Casimir bounds for Ni₁₂Fe₂ as a gyroelongated hexagonal bipyramid

Sites 1…12 are Ni²⁺ (s = 1); sites 13, 14 are Fe³⁺ (s = 5/2). H = Σ J Sᵢ·Sⱼ over 36 bonds (model values, cm⁻¹):
J = 40 on 1–13, 2–13, 3–13, 4–13, 5–13, 6–13, 7–14, 8–14, 9–14, 10–14, 11–14, 12–14
J = 12 on 1–2, 1–6, 2–3, 3–4, 4–5, 5–6, 7–8, 7–12, 8–9, 9–10, 10–11, 11–12
J = 10 on 1–7, 1–8, 2–8, 2–9, 3–9, 3–10, 4–10, 4–11, 5–11, 5–12, 6–7, 6–12
Bound E₀, the lowest of its 1.9×10⁷ energies, by splitting H into solvable pieces.

Bounds are rounded outwards (lower ones down, upper ones up). Gaps, the slack and its shares come from the printed numbers.

If H is a sum of pieces, E₀ is at least the sum of their lowest eigenvalues. S(A) sums the spins on the sites A, so S(A)² = Σ s(s+1) + 2Σ Sᵢ·Sⱼ. Two such spins of sizes a and b, coupled to c (written a ⊗ b → c), have S(A)·S(B) = [c(c+1) − a(a+1) − b(b+1)]/2. Images are under the 24 symmetries generated by (2 6)(3 5)(7 8)(9 12)(10 11), (1 2 3 4 5 6)(7 8 9 10 11 12) and (1 7 6 12 5 11 4 10 3 9 2 8)(13 14).

Minimizing each bond, E₀ ≥ −12×12×1×(1 + 1) − 12×10×1×(1 + 1) − 12×40×1×(5/2 + 1) = −2208. That would need S₁·S(2,6,7,8,13) = −4×2 − 3.5 = −11.5, below its minimum −7.5.

A star is a site with some of its neighbours. A linear program shares the couplings among stars:
  34 S₁₃·S(1…6) ≥ −34×(5/2)×(6 + 1) = −595; likewise S₁₄·S(7…12)
  5 S₁·S(2,6,7,8,13) ≥ −5×1×(13/2 + 1) = −37.5 [12 images]
  S₁·S(2,6,13) ≥ −1×(9/2 + 1) = −5.5 [12 images]
Pairs in several pieces get their full J: 2×5 + 2×1 = 12 on 1–2; 2×5 = 10 on 1–7; 34 + 5 + 1 = 40 on 1–13 (and pairs equivalent by symmetry). So E₀ ≥ −2×595 − 12×37.5 − 12×5.5 = −1706. No weights do better: ⟨Sᵢ·Sⱼ⟩ = −31/24 on 1–2; −1 on 1–7; −35/12 on 1–13 (and images) obeys all such inequalities at this energy. But it makes S(1,2,13)² = 12.75 + 2×(−31/24 − 2×35/12) = −1.5, below its minimum 0.75.

Adding triangles:
  11 S₁₃·S(1…6) ≥ −11×(5/2)×(6 + 1) = −192.5; likewise S₁₄·S(7…12)
  5 S₁·S(7,8,13) ≥ −5×1×(9/2 + 1) = −27.5 [12 images]
  6 S(1,2,13)² ≥ 6×(1/2)×(3/2) = 4.5 [12 images]
Pairs in several pieces get their full J: 2×5 = 10 on 1–7; 2×12 + 11 + 5 = 40 on 1–13 (and pairs equivalent by symmetry). Subtract the squares' s(s+1) terms, 72×8.75 + 144×2 = 918. So E₀ ≥ −2×192.5 − 12×27.5 + 12×4.5 − 918 = −1579. Bicliques such as S(1,2)·S(8,13) gain nothing.

S(A)², S(B)² and S(A)·S(B) commute, so mixed pieces are solvable too, bonded or not:
  35 S₁₃·S(1…6) + 6 S(1…6)² is least at 5/2 ⊗ 6 → 7/2: 35×(−17.5) + 6×42 = −360.5 [2 images]
  5 S₁·S(7,8,13) ≥ −5×1×(9/2 + 1) = −27.5 [12 images]
  −12 S₁·S₃ ≥ −12×1×1 = −12 [12 images]
  −12 S₁·S₄ ≥ −12×1×1 = −12; likewise S₂·S₅, S₃·S₆, S₇·S₁₀, S₈·S₁₁ and S₉·S₁₂
Pairs in several pieces get their full J: 12 − 12 = 0 on 1–3, 1–4; 2×5 = 10 on 1–7; 35 + 5 = 40 on 1–13 (and pairs equivalent by symmetry). Subtract the squares' s(s+1) terms, 72×2 = 144. So E₀ ≥ −2×360.5 − 12×27.5 − 12×12 − 6×12 − 144 = −1411.

Any state's mean energy bounds E₀ from above. A collinear state with 7…13 down frustrates 1–2, 1–6, 2–3, 3–4, 4–5, 5–6, 7–8, 7–12, 8–9, 9–10, 10–11, 11–12 and gives −12×100 − 12×10 + 12×12 = −1176. In a coupled state Sᵢ acts as gᵢS(A) (projection theorem), with g = 1 at first. Joining A to B adds the energy K times the product S(A)·S(B), where K = Σ J gᵢgⱼ over the bonds between them:
  Align S(1…6) to 6: g = 1/6, inner bonds 6×12×1 = 72.
  Align S(7…12) to 6: g = 1/6, inner bonds 6×12×1 = 72.
  S(7…12) with S₁₄, 6 ⊗ 5/2 → 7/2: product (15.75 − 42 − 8.75)/2 = −17.5, K = 6×40×(1/6) = 40, energy −700; g scales by (42 − 17.5)/15.75 = 14/9 and −5/9.
  S(7…12,14) with S₁₃, 7/2 ⊗ 5/2 → 6: product (42 − 15.75 − 8.75)/2 = 8.75, K = 0, energy 0; g scales by (15.75 + 8.75)/42 = 7/12 and 5/12.
  S(1…6) with S(7…14), 6 ⊗ 6 → 0: product (0 − 42 − 42)/2 = −42, K = 12×10×(49/324)×(1/6) + 6×40×(1/6)×(5/12) = 1595/81, energy −22330/27.
So E₀ ≤ 2×72 − 700 − 22330/27 = −37342/27, with S = 0.

method | certified E₀ | relative gap to −1387.64
36 bonds | ≥ −2208.0 | 59%
+ 426 stars | ≥ −1706.0 | 23%
+ 24 triangles | ≥ −1579.0 | 14%
+ 36 bicliques | ≥ −1579.0 | 14%
32 pieces as above | ≥ −1411.0 | 1.7%
SDP, ⟨O†O⟩ ≥ 0 for O linear in the spins (9 moments, <0.1 s) | ≥ −1960.0 | 41%
SDP, O quadratic (231 moments, 0.4 s) | ≥ −1388.64 | 0.072%
collinear | ≤ −1176.0 | 15%
coupled | ≤ −1383.0 | 0.33%
matrix-product state (80 multiplets kept, S = 0, 2 s) | ≤ −1387.64 | 0

Uncertified ⟨Sᵢ·Sⱼ⟩, averaged over images, in the matrix-product state (coupled state in brackets): 0.99 (1.00) on 1–2, −1.13 (−1.06) on 1–7, −2.91 (−2.92) on 1–13. The last split's slack, −1387.64 + 1411 = 23.36, divides among its pieces by how far their means in that state (from unrounded correlations) exceed their minima:
piece | mean | minimum | share with images
5 S₁·S(7,8,13) | −25.82 | −27.5 | 86%
−12 S₁·S₃ | −11.87 | −12 | 7%
35 S₁₃·S(1…6) + 6 S(1…6)² | −359.99 | −360.5 | 4%
−12 S₁·S₄ | −11.89 | −12 | 3%